The dipole moment μ_z of MgBe⁺ from energy bounds alone

MgBe⁺ has a bond of 2.63 Å, with z pointing from Mg to Be. Ĥ is the Coulomb Hamiltonian of 3 electrons in all 26 cc-pVDZ orbitals outside a frozen core of 12 electrons, where Hartree–Fock (ROHF) fills 5σ² 6σ¹. Its rounded integrals define a finite-basis problem, not the continuum one. Energies are in mEh, with totals counted from E(ROHF) = −213.959 Eh. The lowest spin-averaged Fock levels are 5σ −561 (69% on Be), 6σ −312 (79% on Mg), 2π −153 (52% on Be), 7σ −148 (70% on Be), 3π −79 (54% on Mg) and 8σ −36. Percentages are uncertified weights of orbitals on atoms and, below, of vectors in excitations i → a of the ROHF determinant (only the largest are listed).

ψ is the lowest of 1628 ²A₁ states (in C₂v), and A is the dipole moment μ_z, Σqz over all charges q, about the centre of nuclear charge (in D). Operators are projected on these states. Enclose ⟨A⟩ in ψ from the concavity of the lowest energy of Ĥ + λA, using a sharp floor under the second level and these trial states, found anew at each λ in fixed orbitals: Ritz vectors in the Hartree–Fock determinant's Krylov spaces. Bounds are rounded outwards. Widths are taken from the printed bounds; other table entries, intermediate steps and diagnostics use unrounded values.

As exceptions, the worked example's bounds on ⟨A⟩, its δ, each λ* and ratios quoted in the text come from the printed numbers. The Ritz bound U is rounded up, and Temple's L down.

Shell by shell, ROHF gives 12.629 (frozen electrons) − 2×6.214 (5σ) + 2.238 (6σ) ≈ 2.44. A's spectrum lies between A₋ = −36.8 and A₊ = 49.5. With ψ as a trial state, the lowest ²A₁ level of Ĥ + λ(A − 2.4) obeys E₀(λ) ≤ E₀(0) + λ(⟨A⟩ − 2.4). So ⟨A⟩ is enclosed by a Ritz bound U ≥ E₀(0) and Temple's L = E − σ²/(β − E) ≤ E₀(±λ), where E and σ are a trial state's mean energy and spread. β is the second level (at λ = 0, 49% 6σ → 7σ) rounded down, and is proved by an untimed Cholesky factorization after lifting the lowest state. λ is in mEh per D.

Krylov 6 (6 functions) has U = −51.51. At λ = 5, L = −68.433 − 40.715²/(3 + 68.433) ≈ −91.64, so ⟨A⟩ ≥ 2.4 + (−91.64 + 51.51)/5 ≈ −5.7. At λ = −2, L = −50.995 − 14.957²/(19 + 50.995) ≈ −54.20, so ⟨A⟩ ≤ 2.4 + (−51.51 + 54.20)/2 ≈ 3.8.
λ | E | σ | β | L | ⟨A⟩
−10 | −79.66 | 35.5 | 8 | −94.07 | ≤ 6.7
−5 | −56.04 | 18.2 | 20 | −60.43 | ≤ 4.2
−2 | −51.00 | 15.0 | 19 | −54.20 | ≤ 3.8
−1 | −50.85 | 17.2 | 17 | −55.20 | ≤ 6.1
−0.5 | −51.08 | 18.9 | 16 | −56.39 | ≤ 12.2
0 | −51.52 | 20.8 | 16 | −57.94 | –
1 | −53.07 | 25.2 | 14 | −62.51 | ≥ −8.6
2 | −55.54 | 29.5 | 11 | −68.66 | ≥ −6.2
5 | −68.43 | 40.7 | 3 | −91.64 | ≥ −5.7
10 | −106.63 | 55.9 | −20 | −142.71 | ≥ −6.8
20 | −232.74 | 82.7 | −141 | −307.27 | ≥ −10.4

Summed over excited states, the uncertified curvature −E₀″(0) is χ = 2×3.34²/69 (49% 6σ → 7σ) + 2×6.62²/145 (41% 5σ → 6σ) + … ≈ 0.954. If the uncertainty δ = U − L(0) = 6.43 and χ stayed constant, ±λ would give a width of 2δ/λ + χλ, which is least, 7.0, at λ* = √(12.86/0.954) ≈ 3.7. Of the actual 9.5, rounding aside, about 54% comes from the errors of L, 35% from curvature and the rest from the error of U. Upper bounds E cannot replace L: doing so at λ = ±0.5 would claim [1.07, 1.51], and miss the true 0.80.

For each trial space, trying round λ in a range set by λ*, the excitation gap and A's spread, and with the width in units of 1.64, the distance from ROHF's 2.44 to the uncertified true 0.80:
trial | dimension | ms each | δ | λ* | best λ tried | lower | upper | width
ROHF | 1 | <0.1 | 2200 | 68 | 2, −5 | A₋ | A₊ | 53
Krylov 2 | 2 | 6 | 190 | 20 | 5, −10 | A₋ | 33 | 43
Krylov 4 | 4 | 12 | 14 | 5.4 | ±5 | −9 | 7 | 9.8
Krylov 6 | 6 | 16 | 6.4 | 3.7 | 5, −2 | −5.7 | 3.8 | 5.8
Krylov 8 | 8 | 20 | 3.2 | 2.6 | ±2 | −2.5 | 2.7 | 3.2
Krylov 12 | 12 | 28 | 0.18 | 0.61 | ±0.5 | 0.1 | 1.4 | 0.79
Krylov 16 | 16 | 34 | 0.0034 | 0.084 | ±0.1 | 0.71 | 0.89 | 0.11

From Krylov 6 to Krylov 16, δ shrinks 1900-fold and the width 53-fold. The ROHF value, 2.4401, is first excluded by Krylov 12, and Krylov 16 proves that correlation in this space lowers ⟨A⟩ by 1.55 to 1.74 D. ⟨A⟩ is positive, as Krylov 12 is the first to prove. Of the uncertified shift, −1.64, changes of occupation (chiefly 5σ −0.169, 6σ −0.034, 2π +0.054, 7σ +0.087 and 3π +0.018) supply 0.05. The other −1.69 is off-diagonal, A_pq times the density matrix, with its largest terms from 6σ–7σ (2×6.78×(−0.163) ≈ −2.2) and 5σ–6σ (2×3.97×0.128 ≈ 1.0).

Varying Mg–Be, with new orbitals but λ kept near its best value above, Krylov 16 gives:
Mg–Be | ROHF value | β − U | δ | λ | lower | upper
2.63 Å | 2.44 | 69 | 0.0034 | ±0.1 | 0.71 | 0.89
3.10 Å | 1.66 | 64 | 0.0063 | ±0.1 | 0.63 | 0.85
3.60 Å | 0.08 | 59 | 0.0067 | ±0.1 | −0.50 | −0.26
4.20 Å | −1.97 | 58 | 0.0023 | ±0.05 | −2.46 | −2.31

So ⟨A⟩ has opposite signs at 3.10 Å and 3.60 Å.